Rabi-coupled bosons on the ABB chain at filling 1/2

Each site of the infinite ABB chain (the pattern A, B, B repeats) holds any number of bosons a and b, with n = n_a + n_b. An A site (1/3 of all) has 2 AB bonds, and a B site has 1 AB bond and 1 BB bond.
H = −Σ_AB K_ij − ½ Σ_BB K_ij + Σ u_i, with K_ij = a_i†a_j + b_i†b_j + h.c. and u = 4n_a(n_a − 1) + 4n_b(n_b − 1) + 16n_a n_b − ¼(a†b + b†a), to which B sites add −3n.
Bound e, the lowest energy per site at mean density ⟨n⟩ = 1/2.

Bounds and percentage ranges are rounded outwards (lower ends down, upper ends up). Gaps and other percentages come from the printed numbers.

Anderson's bound writes H as a sum of overlapping cluster Hamiltonians h, each at least its lowest level. A chemical potential handles the density: replacing u by v = u + 4n shifts e by 2. Each h conserves N = Σ n, so small N can be diagonalized (levels at or near the minimum are rounded down, to certified floors). For the tail of large N, h is bounded by a sum of one-site floors, since ±K_ij ≤ n_i + n_j, and minimizing over the composition, with a†b + b†a ≤ n, gives u ≥ 4n² − (17/4)n before the shift on B.
An AB bond, from A to B, has h = −K₁₂ + ½v₁ + (2/3)v₂. For N = 0…2 the lowest levels are 0, −0.0261, 1.752. For whole n the floor is 2n² − 1.125n ≥ n − 0.125 on A and (8/3)n² − (19/6)n ≥ n − 1.5 on B, so h ≥ N − 1.625, which is at least 0.375 from N = 2 on.
A BB bond has h = −½K₁₂ + (1/3)(v₁ + v₂). For N = 0…2 the lowest levels are 0, −0.2501, 0.228. For whole n the floor is (4/3)n² − (19/12)n ≥ 2n − 2.25 on each end, so h ≥ 2N − 4.5, which is at least 1.5 from N = 3 on.
So e ≥ −2 + 2/3 × (−0.0261) + 1/3 × (−0.2501) ≥ −2.101.

For the star of bonds around an A site, let h be 0.87u + 2.67n at the centre, plus the mean of 0.66u + 2.3n − 1.66K over its 2 AB neighbours. For N = 0…3 the lowest levels are 0, −0.405, −0.4144, 1.03. For whole n the floor is 3.48n² − 2.6875n ≥ 1.8n − 1.0075 on the centre and 1.32n² − 2.0725n ≥ 1.8n − 2.5525 on each of 2 tips, so h ≥ 1.8N − 6.1125, which is at least 1.0875 from N = 4 on.
For the star of bonds around a B site, let h be 0.37u + 1.11n at the centre, plus 0.065u + 0.225n − 0.17K for its AB neighbour, plus 0.3u + 0.86n − 0.25K for its BB neighbour. For N = 0…3 the lowest levels are 0, −0.3788, −0.377, −0.141. For whole n the floor is 1.48n² − 1.9925n ≥ 0.9n − 1.4125 on the centre, 0.26n² − 0.22125n ≥ 0.9n − 1.2025 on one tip and 1.2n² − 1.565n ≥ 0.9n − 1.265 on one tip, so h ≥ 0.9N − 3.88, which is at least −0.28 from N = 4 on.
The stars add up to H with u replaced by u + 3.12n, so e ≥ −1.56 + 1/3 × (−0.4144) + 2/3 × (−0.3788) ≥ −1.951.

Trial states bound e from above. The best Gutzwiller product of one-site states that was found has probabilities P(0), P(1), … ≈ 0.874, 0.125, 0.001, <0.001, … with |⟨a⟩| = 0.25 and |⟨b⟩| = 0.25 on A, and 0.318, 0.677, 0.005, <0.001, … with |⟨a⟩| = 0.38 and |⟨b⟩| = 0.38 on B. From its unrounded amplitudes, on-site energy −1.462 and hopping −0.3485 give e ≤ −1.810. Products of clusters of 2 sites, holding 1/2 of the AB bonds and 1/2 of the BB bonds, give −1.857. Matrix-product states of bond dimension 2, 4, 8 and 12 give −1.905, −1.911, −1.913 and −1.913.

In the table, a cluster's bonds first have equal weights within a class, each with its share of its ends. Then each u, n and bond gets its own weight. The chemical potential is optimized for every entry. Sectors up to the listed N (lower for a row's smaller clusters) are certified one by one, on symmetric states, which hold the lowest level by Perron–Frobenius. Gaps from the reweighted bounds to −1.913 are relative to T = 0.463, the size of the hopping energy in the matrix-product state.
clusters | sites | N ≤ | states in the largest sector | e ≥ (equal) | e ≥ (reweighted) | gap | seconds
bonds | 2, 2 | 18 | 1330 | −2.100 | −2.035 | 26% | 0.8
stars | 3, 3 | 5 | 252 | −1.984 | −1.949 | 7.8% | 0.2
pairs of adjacent bonds of one class + BB bonds | 3, 2 | 5 | 136 | −1.996 | −1.958 | 9.7% | 0.1
4 consecutive sites | 4, 4 | 6 | 1716 | −1.976 | −1.941 | 6.0% | 0.9
5 consecutive sites | 5, 5 | 8 | 24310 | −1.949 | −1.932 | 4.1% | 8

Once averaged over the lattice's symmetries, a state has the same ⟨n⟩, ⟨u⟩ and ⟨K⟩ throughout each class, and reweighting exploits that. The optimum of the equally weighted 5 consecutive sites has these uncertified averages:
part | averages | its best share of the class's u or K
α: 1 B site of degree 1 | ⟨n⟩ = 0.84, ⟨u⟩ = −2.71 | 0.12
β: 1 A site of degree 2 | ⟨n⟩ = 0.16, ⟨u⟩ = −0.02 | 0.81
γ: 1 B site of degree 2 | ⟨n⟩ = 0.79, ⟨u⟩ = −2.54 | 0.45
δ: 1 B site of degree 2 | ⟨n⟩ = 0.77, ⟨u⟩ = −2.46 | 0.33
ε: 1 A site of degree 1 | ⟨n⟩ = 0.20, ⟨u⟩ = −0.05 | 0.07
1 AB bond α–β | ⟨K⟩ = 0.59 | 0.34
1 AB bond β–γ | ⟨K⟩ = 0.55 | 0.45
1 BB bond γ–δ | ⟨K⟩ = 0.47 | 0.91
1 AB bond δ–ε | ⟨K⟩ = 0.77 | 0.10
ζ: 2 B sites of degree 1 | ⟨n⟩ = 0.33, ⟨u⟩ = −1.07 | 0.03
η: 2 B sites of degree 2 | ⟨n⟩ = 0.61, ⟨u⟩ = −1.98 | 0.07
κ: 1 A site of degree 2 | ⟨n⟩ = 0.12, ⟨u⟩ = −0.02 | 0.12
2 BB bonds ζ–η | ⟨K⟩ = 0.87 | 0.09
2 AB bonds η–κ | ⟨K⟩ = 0.43 | 0.11
After reweighting, ⟨u⟩ = −2.15 on B sites, ⟨u⟩ = −0.03 on A sites, ⟨K⟩ = 0.55 on AB bonds and ⟨K⟩ = 0.74 on BB bonds. Leaving the weights of n, of u or of the bonds unoptimized gives −1.938, −1.934 or −1.941. With all weights free, also making equivalent sites agree on every P(n) up to n = 4 adds nothing visible. Thus −1.932 ≤ e ≤ −1.913, and the Gutzwiller bound is too high by 22% to 27% of T.

With the hopping scaled by s, using reweighted 4 consecutive sites:
s | e ≥ | Gutzwiller e ≤
1/4 | −1.662 | −1.646
1/2 | −1.728 | −1.681
3/4 | −1.823 | −1.734
5/4 | −2.077 | −1.908
3/2 | −2.227 | −2.024
2 | −2.557 | −2.297
As e is concave in s, the true hopping energy at s = 1 is at least (−2.227 + 1.913)/0.5 = −0.628 and at most (−1.913 + 1.728)/0.5 = −0.37.